Four protons and four neutrons in the 0f7/2 shell with J = 0 and J = 2 pairing: bounds on the lowest I = 6, T = 0 level

Four protons and four neutrons occupy one j = 7/2 orbit, a finite basis of 16 states, as in the simplest model of ⁴⁸Cr on a ⁴⁰Ca core. In MeV,
H = −n₀ − 0.5 n₂,
where n_J counts the pairs of angular momentum J = 0, …, 7 (isospin 1 for even J, 0 for odd). Bound E, the lowest of the 17 levels with total spin I = 6 and isospin T = 0.

Bounds are rounded outwards (lower ones down, upper ones up), and the certificate's collected terms down. Gaps and percentages come from the printed numbers.

⟨H⟩ depends only on the mean n_J ≥ 0, so minimizing it under any conditions that every state obeys bounds E from below. There are 8·7/2 = 28 pairs, so E ≥ 28·(−1) = −28. Written as a sum over pairs, T² fixes Y = n₀ + n₂ + n₄ + n₆ at T(T + 1)/2 + 3·8·6/8 = 18. Likewise I² fixes X = 2 n₁ + 6 n₂ + 12 n₃ + 20 n₄ + 30 n₅ + 42 n₆ + 56 n₇ at I(I + 1) + 8·6·j(j + 1) = 42 + 756 = 798. These sum rules give −12.34, at n₀ = 37/3, n₆ = 17/3 and n₇ = 10.

The square of the rank-k multipole operator (k = 2, …, 7) can't be negative. Recoupled into pairs, it is G_k = 8 + 2 Σ R_k(J) n_J ≥ 0, with R_k(J) = −8(−1)^J{7/2 7/2 J; 7/2 7/2 k} (a 6j symbol). The isovector one (k ≥ 1) is G′_k = 24 + 2 (Σ_(J even) − 3 Σ_(J odd)) R_k(J) n_J ≥ 0. The SO(5) quasi-spin Casimir gives n₀ = [(8 − v)(14 − v)/4 + t(t + 1)]/8 at seniority v and reduced isospin t. State counting allows (v, t) = (2, 1), (4, 0), (6, 1) and (8, 0), with n₀ = 5/2, 5/4, 3/4 and 0, so n₀ ≤ 5/2.

Of these 14 inequalities the minimum violates eight. Each step imposes the violated one that raises the bound most. Only the closest runners-up are named, and bounds come from the unrounded minima.
1. G₇ = 8 − (12870 n₀ − 10010 n₁ + 6006 n₂ − 2730 n₃ + 910 n₄ − 210 n₅ + 30 n₆ − 2 n₇)/6435 is −16.7 there. Imposing G₇ ≥ 0 gives E ≥ −7.13, at n₀ ≈ 7.13, n₁ ≈ 4.05, n₆ ≈ 10.87 and n₇ ≈ 5.95. In its place, n₀ ≤ 5/2 would give −8.24, G′₁ (which was −44) would give −8.25 and G′₃ (which was −19) would give −8.45.
2. G₃ = 8 − (462 n₀ + 286 n₁ + 22 n₂ − 186 n₃ − 202 n₄ + 6 n₅ + 238 n₆ − 98 n₇)/231 is −19.9 there. Imposing G₃ ≥ 0 gives E ≥ −5.91, at n₀ ≈ 0.496, n₁ ≈ 2.00, n₂ ≈ 10.81, n₆ ≈ 6.69 and n₇ ≈ 8.00. In its place, G′₇ (which was −9.2) would give −6.25, n₀ ≤ 5/2 would give −6.28 and G₅ (which was −9.1) would give −6.70.
3. G′₁ = 24 − (126 n₀ − 354 n₁ + 102 n₂ − 234 n₃ + 46 n₄ − 18 n₅ − 42 n₆ + 294 n₇)/63 is −16.1 there. Imposing G′₁ ≥ 0 gives E ≥ −5.40, at n₀ ≈ 1.39, n₁ ≈ 0.616, n₂ ≈ 8.00, n₃ ≈ 3.14, n₆ ≈ 8.61 and n₇ ≈ 6.24. In its place, G′₂ (which was −1.5) would give −5.85.
4. G′₃ = 24 − (462 n₀ − 858 n₁ + 22 n₂ + 558 n₃ − 202 n₄ − 18 n₅ + 238 n₆ + 294 n₇)/231 is −1.7 there. Imposing G′₃ ≥ 0 gives E ≥ −5.31, at n₀ = 81/68, n₁ ≈ 0.587, n₂ = 140/17, n₃ ≈ 2.76, n₅ ≈ 0.707, n₆ = 583/68 and n₇ ≈ 5.95. In its place, G₄ (which was −1.7) would give −5.35.
5. G₄ = 8 + (1386 n₀ + 506 n₁ − 462 n₂ − 606 n₃ + 154 n₄ + 618 n₅ − 462 n₆ + 98 n₇)/693 is −1.34 there. Imposing G₄ ≥ 0 gives E ≥ −5.29, at n₀ ≈ 1.55, n₁ ≈ 0.639, n₂ ≈ 7.47, n₃ ≈ 2.79, n₄ ≈ 0.559, n₅ ≈ 0.544, n₆ ≈ 8.42 and n₇ ≈ 6.02.
Now all 14 hold. For a certificate, subtract the conditions with rounded multipliers, collect terms, and give all 28 pairs the lowest coefficient:
H ≥ H − 0.02116 G₇ − 0.165 G₃ − 0.07402 G′₁ − 0.04727 G′₃ − 0.01504 G₄ − 0.04427 (Y − 18) − 0.01416 (X − 798)
≥ 7.5759 − 0.4595 n₀ − 0.4595 n₁ − 0.4594 n₂ − 0.4594 n₃ − 0.4594 n₄ − 0.4595 n₅ − 0.4596 n₆ − 0.4596 n₇
≥ 7.5759 − 28·0.4596 ≥ −5.30. The unrounded certificate, which isn't printed, proves the stronger −5.29.
Leaving out one group at a time, the linear program falls to −5.90 without the G′_k, to −5.86 without the odd-rank G_k and to −5.31 without the even-rank G_k, and can spare seniority.

Trial states in this sector bound E from above. One of greatest G₂, with n_J ≈ 1.28, 1.21, 5.05, 1.73, 4.23, 1.86, 7.45, 5.20, gives E ≤ −3.79. The best I = 6, T = 0 vector in 197 determinants (10 ms), with n_J ≈ 2.07, 1.01, 3.72, 2.00, 4.42, 2.22, 7.79, 4.78, gives E ≤ −3.92. The best vector's excess of 1.38 MeV over −5.30 comes from the certificate's terms (multiplier times value in the unrounded state), led by 0.07402·7.21 for G′₁ (39%), 0.04727·8.35 for G′₃ (29%), 0.165·1.69 for G₃ (20%), 0.01504·7.08 for G₄ (8%) and 0.02116·2.22 for G₇ (3%). The other 1% is rounding and smaller terms.

For O of the form a†a†a† (T1) or a†a†a (T2), the three-body terms of O†O + OO† ≥ 0 cancel, which leaves 37 matrix conditions on the n_J, of size ≤ 8. Step 5 violates 22, above all T2 at rank 1/2 and isospin 1/2. That one implies −58 n₀ + 5 n₁ − 10 n₂ + 19 n₃ + 123 n₄ + 45 n₅ − 76 n₆ + 35 n₇ ≥ 0, where step 5 has −444, and this cut alone gives −4.81. With all 37, a minimum (uncertified) has n_J ≈ 2.50, 1.04, 3.79, 1.82, 4.21, 1.85, 7.50, 5.30.
conditions | E ≥ | gap | time
sum rules | −12.34 | 504% | <1 ms
linear program | −5.29 | 82% | 1 ms
+ T1 | −4.72 | 48% | 20 ms
+ T2 | −4.40 | 29% | 60 ms
Gaps to the upper bound are shares of the 1.67 MeV of binding below −2.25, the mean energy of all T = 0 states. So −4.40 ≤ E ≤ −3.92 MeV, with the lower bound from the T2 row, whose own certificate isn't printed.

Nearby spins have these numbers of levels, two lower bounds and upper bound.
I | levels | linear program | + T1, T2 | E ≤
2 | 13 | −5.69 | −4.84 | −4.54
3 | 9 | −5.54 | −4.45 | −3.56
4 | 18 | −5.56 | −4.68 | −4.27
5 | 12 | −5.46 | −4.46 | −3.56
6 | 17 | −5.29 | −4.40 | −3.92
7 | 11 | −5.06 | −3.98 | −3.27
8 | 14 | −4.87 | −3.92 | −3.43
9 | 8 | −4.61 | −3.54 | −2.80
A further trial vector, of unrestricted spin, puts the lowest T = 0 level at or below −4.95. Run on all 16 possible spins, listed or not, the linear program leaves I ≤ 7 for it, the least bound among the rest being −4.87 at I = 8. Adding T1 and T2 proves that I = 0, the least bound among the rest being −4.84 at I = 2.